Ground-space overlaps and the gap of a 5-state chain with a matrix-product ground state

On an infinite chain with the states |0⟩, |1⟩, |2⟩, |3⟩, |4⟩, Ω has amplitudes ⋯A(s₁)A(s₂)⋯, where
A(0) = [[0,1,0], [0,0,1], [1,0,0]]
A(1) = [[0,1,0], [0,0,−1], [−1,0,0]]
A(2) = [[1,0,0], [0,−2,0], [0,0,−1]]
A(3) = [[0,0,2], [−1,0,0], [0,2,0]]
A(4) = [[0,1,0], [0,0,−1], [1,0,0]]
In H = Σhᵢ, each h projects 2 adjacent sites on the kernel of their density matrix in Ω. Bound the bulk gap Δ.

All bounds are rounded outwards (lower ones down, upper ones up). Percentages come from the printed bounds.

The entries of A(s₁)A(s₂) give the 2-site states that occur in Ω:
(1,1): −|03⟩ − |13⟩ + |22⟩ + 2|30⟩ − 2|31⟩ + 2|34⟩ − |43⟩
(1,2): −2|02⟩ − 2|12⟩ + |20⟩ + |21⟩ + |24⟩ + 4|33⟩ − 2|42⟩
(1,3): |00⟩ − |01⟩ − |04⟩ + |10⟩ − |11⟩ − |14⟩ + 2|23⟩ − 2|32⟩ + |40⟩ − |41⟩ − |44⟩
(2,1): |00⟩ − |01⟩ + |04⟩ − |10⟩ + |11⟩ − |14⟩ + 2|23⟩ − |32⟩ − |40⟩ + |41⟩ − |44⟩
(2,2): 2|03⟩ − 2|13⟩ + 4|22⟩ − |30⟩ − |31⟩ − |34⟩ − 2|43⟩
(2,3): −|02⟩ + |12⟩ − 2|20⟩ + 2|21⟩ + 2|24⟩ − 2|33⟩ + |42⟩
(3,1): |02⟩ − |12⟩ − |20⟩ + |21⟩ − |24⟩ − 2|33⟩ + |42⟩
(3,2): |00⟩ + |01⟩ + |04⟩ − |10⟩ − |11⟩ − |14⟩ − 2|23⟩ − 4|32⟩ + |40⟩ + |41⟩ + |44⟩
(3,3): 2|03⟩ − 2|13⟩ + |22⟩ + 2|30⟩ − 2|31⟩ − 2|34⟩ + 2|43⟩
They span 9 of 25 dimensions. Products of length 2 span all 3×3 matrices and 3 sites have exactly 9 zero-energy states. So on any longer stretch those differ only by their end indices, and Ω is the infinite chain's only one.

Lower bounds. Let εₘ be the least nonzero level of m consecutive terms with open ends. Terms more than 1 apart commute, so their products are ≥ 0, and ‖h‖ ≤ 1. Squaring the block and adding its translates, as Knabe did, then gives Δ ≥ (mεₘ − 1)/(m − 1), which no length below makes positive. A semidefinite program also finds a γ for which H² − γH splits into positive m-term pieces and positive distant products, so Δ ≥ γ.
m | largest matrix | εₘ ≥ | unknowns in the program | γ | seconds
2 | 47 | 0.1017 | 56 | fails (≈ −0.51) | 0.05
3 | 219 | 0.1237 | 2322 | 0.0715 | 5

The transfer map E(X) = ΣA(s)XA(s)ᵀ is [[1,3,4], [1,4,3], [3,4,1]] on X₁₁,X₂₂,X₃₃ and [[−2,−1,−2], [−2,2,1], [1,4,−1]] on X₁₂,X₂₃,X₃₁ (likewise transposed). From (x − 8)(x² + 2x − 2)(x³ + x² − 8x − 33)² = 0 its top eigenvalue is λ = 8, with left eigenvector L = diag(16, 37, 25) and right R = diag(1, 1, 1). The next in modulus is 3.66, so the correlation length is 1.28.

Inner products of n-site ground states are entries of Eⁿ, here block by block:
E²: [[16,31,17], [14,31,19], [10,29,25]]; [[4,−8,5], [1,10,5], [−11,3,3]]
E³: [[98,240,174], [102,242,168], [114,246,152]]; [[13,0,−21], [−17,39,3], [19,29,22]]
They fix δ = ‖G_XY G_YZ − G_XYZ‖, where G projects on the zero-energy states of adjacent stretches X, Y, Z. Following Fannes, Nachtergaele and Werner, cover the chain by blocks XY of m terms, s = |X| = |Z| sites apart. Each is at least εₘ(1 − G), and those projectors add up to an operator with gap at least 1 − 2δ. Averaging over the s placements gives Δ ≥ (s/m)εₘ(1 − 2δ):
2+1+2 sites: δ ≤ 0.631, no bound
2+2+2 sites: δ ≤ 0.287, Δ ≥ (2/3)·0.1237·0.426 ≥ 0.0351
Nachtergaele's martingale method instead sorts an excitation by the leftmost site Z at which it leaves the ground space. If YZ has n sites and m terms, X is infinite and δ√n < 1, then Δ ≥ εₘ(1 − δ√n)²/m:
∞+2+1 sites: δ ≤ 0.294, δ√3 ≤ 0.51, Δ ≥ 0.1017·0.49²/2 ≥ 0.0122
∞+3+1 sites: δ ≤ 0.129, δ√4 ≤ 0.258, Δ ≥ 0.1237·0.742²/3 ≥ 0.0227

One site has density matrix [[78,−46,0,0,4], [−46,78,0,0,28], [0,0,189,0,0], [0,0,0,201,0], [4,28,0,0,78]]/624. A single mode Σₓe^(ikx)(Oₓ − ⟨O⟩)Ω is orthogonal to Ω, so Δ is at most its energy f/S, where f and S are the Fourier sums over all x of ⟨O₀†HOₓ⟩ and of the connected Cₓ = ⟨O₀†Oₓ⟩. Cₓ and S come from unrounded values. The 9 best distinct bounds from the |s⟩⟨t| (all of these have ⟨O⟩ = 0), with k the best multiple of π/2 or π/3 for each O:
O | C₀, C₁, C₂ | f | k | S | Δ ≤
|1⟩⟨2| | 63/208, 17/4992, 0.0131 | 0.3501 + 0.06178 cos k | π | 0.3215 | 0.897
|2⟩⟨0| | 1/8, 17/4992, 1/39936 | 0.11564 + 0.013442 cos k | π | 0.11841 | 0.864
|2⟩⟨1| | 1/8, 17/4992, 0.0131 | 0.1156 + 0.006699 cos k | 0 | 0.1668 | 0.734
|2⟩⟨3| | 67/208, 31/2496, 55/3328 | 0.2892 − 0.01370 cos k | 0 | 0.4129 | 0.668
|2⟩⟨4| | 1/8, 17/4992, 0.0127 | 0.116 + 0.00474 cos k | 0 | 0.164 | 0.737
|3⟩⟨0| | 1/8, −1/832, −55/6656 | 0.1048 + 0.005344 cos k | 2π/3 | 0.1490 | 0.686
|3⟩⟨1| | 1/8, 103/2496, 51/6656 | 0.10484 + 0.028831 cos k | 0 | 0.24518 | 0.546
|3⟩⟨2| | 63/208, 31/2496, 55/3328 | 0.2473 − 0.009089 cos k | 0 | 0.3937 | 0.606
|3⟩⟨4| | 1/8, −29/2496, −59/19968 | 0.10484 − 0.0013311 cos k | 2π/3 | 0.14917 | 0.708
Optimizing a plane wave of one tensor that replaces the A's on 1, 2, 3 sites (36, 180, 900 parameters, 5 s) gives Δ ≤ 0.162, 0.136, 0.134 at k = 0.

So 0.0715 ≤ Δ ≤ 0.134, a width of 47% of the upper bound. Overlapping blocks reach 26% of the upper bound, and the martingale method 17%.